Bounds on the lowest ²B₂ and ⁴B₂ levels of He₂H₂³⁺ (triangle with a tail, R = 1.5 bohr)

Three electrons move in the continuum around fixed nuclei: He(1), He(2) and H(1) form an equilateral triangle of side R, and H(2) is a distance R beyond H(1), on the line from the triangle's centre, where R = 1.5. In atomic units Ĥ = h₁ + h₂ + h₃ + 1/r₁₂ + 1/r₁₃ + 1/r₂₃, with h = −∇²/2 − 2/r_He(1) − 2/r_He(2) − 1/r_H(1) − 1/r_H(2). Energies omit the nuclear repulsion, 1/1.5 + 2·2/1.5 + 4/1.5 + 2·2/2.898 ≈ 7.380. The point group is C2v, with He(1) at (0, 0.75, −0.68), He(2) at (0, −0.75, −0.68), H(1) at (0, 0, 0.62) and H(2) at (0, 0, 2.12). In each of the sectors ²B₂ (transforming like y) and ⁴B₂, the levels are E₀ ≤ E₁ ≤ …, with each multiplet counted once. Enclose E₀.

Bounds are rounded outwards (lower ones and ρ down, upper ones up). Percentage gaps come from the printed numbers.

The simplest bound unites the centres. With the hydrogen-like g_A = −∇²/2 − 6/r_A, h = (1/3)g_He(1) + (1/3)g_He(2) + (1/6)g_H(1) + (1/6)g_H(2), so dropping the repulsion and filling each g's shells gives at least −40.5 for doublets (1s² 2s) and −27 for quartets (1s 2s 2p). The states of h below −0.9 are counted by the eigenvalues above 1 of its Birman–Schwinger kernel. Expanding that in 2024 Sturmians, with a bound on the rest, shows that eigenvalue number 29 is at most 0.96, so there are only 28: 12×a₁ + 7×b₂ + 6×b₁ + 3×a₂. Gaussian orbitals |i⟩ approximate those, and 2×b₁ + 4×a₁ + 2×b₂ + a₂ more allow for correlation. Bounds on their residuals prove h ≥ Σ eᵢ|i⟩⟨i| − 0.9(1 − P), where P projects on all 37. These are the main ones used below, with their radius about the centre of charge, their mean inverse distance from each kind of centre (which shows where they sit) and their e:

orbital | √⟨r²⟩ | ⟨1/r_He(1)⟩ | ⟨1/r_H(1)⟩ | ⟨1/r_H(2)⟩ | e
1a₁ | 1.10 | 1.35 | 0.81 | 0.37 | −4.753
1b₂ | 1.30 | 1.45 | 0.66 | 0.35 | −3.799
2a₁ | 1.39 | 0.70 | 1.32 | 0.69 | −3.158
1b₁ | 1.65 | 0.69 | 0.65 | 0.38 | −2.488
3a₁ | 2.2 | 0.53 | 0.66 | 0.88 | −2.224
4a₁ | 2.2 | 0.59 | 0.52 | 0.45 | −1.951
2b₂ | 2.1 | 0.57 | 0.64 | 0.49 | −1.944
5a₁ | 2.3 | 0.64 | 0.54 | 0.44 | −1.838
1a₂ | 2.3 | 0.54 | 0.48 | 0.33 | −1.660
3b₂ | 2.8 | 0.53 | 0.40 | 0.26 | −1.597

Without repulsion a configuration has its bare energy, the sum of its e. Bazley's projection restores part of the repulsion: by Cauchy–Schwarz, 1/r₁₂ is at least the operator that is (Q r₁₂ Q)⁻¹ on a set Q of orbital pairs and 0 elsewhere. One use of it is to split Ĥ into pairs, as half the sum of hᵢ + hⱼ + 2/rᵢⱼ. Each term is then above −7.297 (³B₂) as a triplet and −7.786 (¹A₁) as a singlet. That gives (3/4)(−7.297 − 7.786) ≥ −11.313 for doublets, which have on average 3/2 pairs of each kind, and (3/2)(−7.297) ≥ −10.946 for quartets, whose three pairs are all triplets. With the three projected repulsions kept together, a state with an electron outside P is only known to lie above the other two electrons' bound plus that electron's −0.9. That is a ceiling on the bounds, at −8.588 − 0.9 = −9.488 for doublets and −7.912 − 0.9 = −8.812 for quartets. With all pairs in Q, the sectors with the lowest bounds are:

sector | lowest configuration | bare | configurations | E₀ ≥
²B₂ | (1a₁)² 1b₂ | −4.753 − 4.753 − 3.799 = −13.305 | 4288 | −10.890
²A₁ | (1a₁)² 2a₁ | −4.753 − 4.753 − 3.158 = −12.664 | 4512 | −10.608
²B₁ | (1a₁)² 1b₁ | −4.753 − 4.753 − 2.488 = −11.994 | 4144 | −9.922
²A₂ | (1a₁)² 1a₂ | −4.753 − 4.753 − 1.660 = −11.166 | 3928 | ceiling
⁴B₂ | 1a₁ 1b₂ 2a₁ | −4.753 − 3.799 − 3.158 = −11.710 | 1982 | −9.989
⁴A₂ | 1a₁ 1b₂ 1b₁ | −4.753 − 3.799 − 2.488 = −11.040 | 1892 | −9.281
⁴A₁ | 1a₁ 1b₂ 2b₂ | −4.753 − 3.799 − 1.944 = −10.496 | 1968 | −8.989
⁴B₁ | 1a₁ 2a₁ 1b₁ | −4.753 − 3.158 − 2.488 = −10.399 | 1928 | ceiling

The next bare energies in ²B₂ are 1a₁ 1b₂ 2a₁ at −11.710, (1a₁)² 2b₂ at −11.450 and (1a₁)² 3b₂ at −11.103. The next bare energies in ⁴B₂ are 1a₁ 1b₂ 3a₁ at −10.776, 1a₁ 1b₂ 4a₁ at −10.503 and 1a₁ 1b₂ 5a₁ at −10.390. With Q limited to pairs of the lowest orbitals (27 s in all), the ceiling and the first two levels' bounds are:

orbitals | ²B₂ ceiling | E₀ ≥ | E₁ ≥ | ⁴B₂ ceiling | E₀ ≥ | E₁ ≥
2 | −9.569 | −11.120 | −11.074 | −8.861 | −11.120 | −10.186
3 | −9.560 | −11.066 | −10.605 | −8.861 | −10.186 | −10.082
4 | −9.557 | −11.062 | −10.602 | −8.861 | −10.186 | −10.082
6 | −9.538 | −11.031 | −10.583 | −8.846 | −10.063 | −9.785
9 | −9.534 | −11.013 | −10.232 | −8.844 | −10.049 | −9.536
13 | −9.530 | −10.995 | −9.943 | −8.839 | −10.037 | −9.293
28 | −9.522 | −10.974 | −9.928 | −8.832 | −10.024 | −9.272
32 | −9.508 | −10.946 | −9.909 | −8.825 | −10.007 | −9.252
37 | −9.488 | −10.890 | −9.885 | −8.812 | −9.989 | −9.232

For a normalized ψ of K symmetrized correlated Gaussians, λ = ⟨Ĥ⟩ is an upper bound and r = (Ĥ − λ)ψ is the residual. If λ < ρ ≤ E₁, then (Ĥ − E₀)(Ĥ − ρ) ≥ 0, which gives Temple's E₀ ≥ λ − ‖r‖²/(ρ − λ). Even with half its kinetic energy, h is certified to stay above −7.2. So with T the electrons' kinetic energy and any s > 0, Ĥ + c ≥ (T + s)/2 for c = 21.6 + s/2. Dividing the product by Ĥ + c discounts the residual's short wavelengths, and gives the weighted bound E₀ ≥ λ − μ(ρ + c)/(ρ − λ) for a certified μ ≥ 2⟨r|(T + s)⁻¹|r⟩. Both norms are rounded up far enough to cover the rounding of λ.

²B₂ has ρ = −9.885, s = 5 and c = 24.1:

K | λ | ‖r‖² | μ | Temple's bound | weighted bound | seconds
4 | −10.655 | 8.44 | 0.166 | −21.7 | −13.720 | 0.3
8 | −10.725 | 7.22 | 0.107 | −19.33 | −12.536 | 0.6
16 | −10.767 | 4.80 | 0.0414 | −16.21 | −11.435 | 1.5
32 | −10.783 | 3.38 | 0.0163 | −14.55 | −11.042 | 4.9
64 | −10.7900 | 1.93 | 0.00491 | −12.93 | −10.8672 | 17
128 | −10.7918 | 0.900 | 0.00145 | −11.785 | −10.8146 | 63
256 | −10.79238 | 0.526 | 0.000380 | −11.373 | −10.79834 | 230

In the last row ρ − λ = 0.90738, so the weighted bound subtracts 0.000380·14.215/0.90738 ≤ 0.00596.

⁴B₂ has ρ = −9.232, s = 5 and c = 24.1:

K | λ | ‖r‖² | μ | Temple's bound | weighted bound | seconds
4 | −9.832 | 7.28 | 0.139 | −22.0 | −13.277 | 0.2
8 | −9.898 | 5.72 | 0.0830 | −18.49 | −11.751 | 0.5
16 | −9.935 | 4.18 | 0.0358 | −15.89 | −10.693 | 1.4
32 | −9.950 | 3.14 | 0.0134 | −14.33 | −10.228 | 4.1
64 | −9.9562 | 1.46 | 0.00335 | −11.98 | −10.0250 | 17
128 | −9.9575 | 0.843 | 0.000901 | −11.12 | −9.9760 | 62
256 | −9.95790 | 0.402 | 0.000197 | −10.512 | −9.96194 | 260

In the last row ρ − λ = 0.72590, so the weighted bound subtracts 0.000197·14.868/0.72590 ≤ 0.00404.

Here are the lower bounds together. In brackets is each one's gap to the best upper bound, relative to the ionization energy (the ion's ground energy, from a separate trial function, less this level's upper bound: −8.545 + 10.792 = 2.247 for ²B₂) and the mean electron repulsion (1.629 for ⁴B₂).

method | ²B₂ | ⁴B₂
united centres | −40.5 (1322%) | −27 (1046%)
bare | −13.305 (112%) | −11.710 (108%)
pairs | −11.313 (23%) | −10.946 (61%)
Bazley, 37 orbitals | −10.890 (4.3%) | −9.989 (1.9%)
Temple | −11.373 (26%) | −10.512 (34%)
weighted | −10.79834 (0.27%) | −9.96194 (0.25%)
E₀ ∈ | [−10.79834, −10.79238] | [−9.96194, −9.95790]

⁴B₂ − ²B₂ is in [0.83044, 0.84044], and the first row whose bound on ⁴B₂ proves that order is "Bazley, 37 orbitals". Adding at least 7.380 for the centres puts ²B₂ above −3.419, at least 1.428 above separated ground-state He + He⁺ + H⁺ + H⁺ (at most −(2 − 5/16)² − 2 ≤ −4.847, by a screened 1s² trial function). Adding at least 7.380 for the centres puts ⁴B₂ above −2.582, at least 1.918 above separated ground-state He⁺ + He⁺ + H + H⁺ (−2 − 2 − 1/2 = −4.5). The lowest doublet is ²B₂, as the same methods give ²A₁ ≥ −10.608, ²B₁ ≥ −9.922 and at least −9.488 in every other sector. The lowest quartet is ⁴B₂, as the same methods give ⁴A₂ ≥ −9.281, ⁴A₁ ≥ −8.989 and at least −8.812 in every other sector. The last trial functions have these means, which are not bounds (Σ runs over the electrons or their pairs, and equivalent centres are averaged):

state | kinetic energy | r₁₂ | Σ1/rᵢⱼ | Σ1/r_He(1) | Σ1/r_H(1) | Σ1/r_H(2)
²B₂ | 5.464 | 1.64 | 2.287 | 3.769 | 2.328 | 1.137
⁴B₂ | 5.780 | 2.12 | 1.629 | 3.305 | 2.552 | 1.594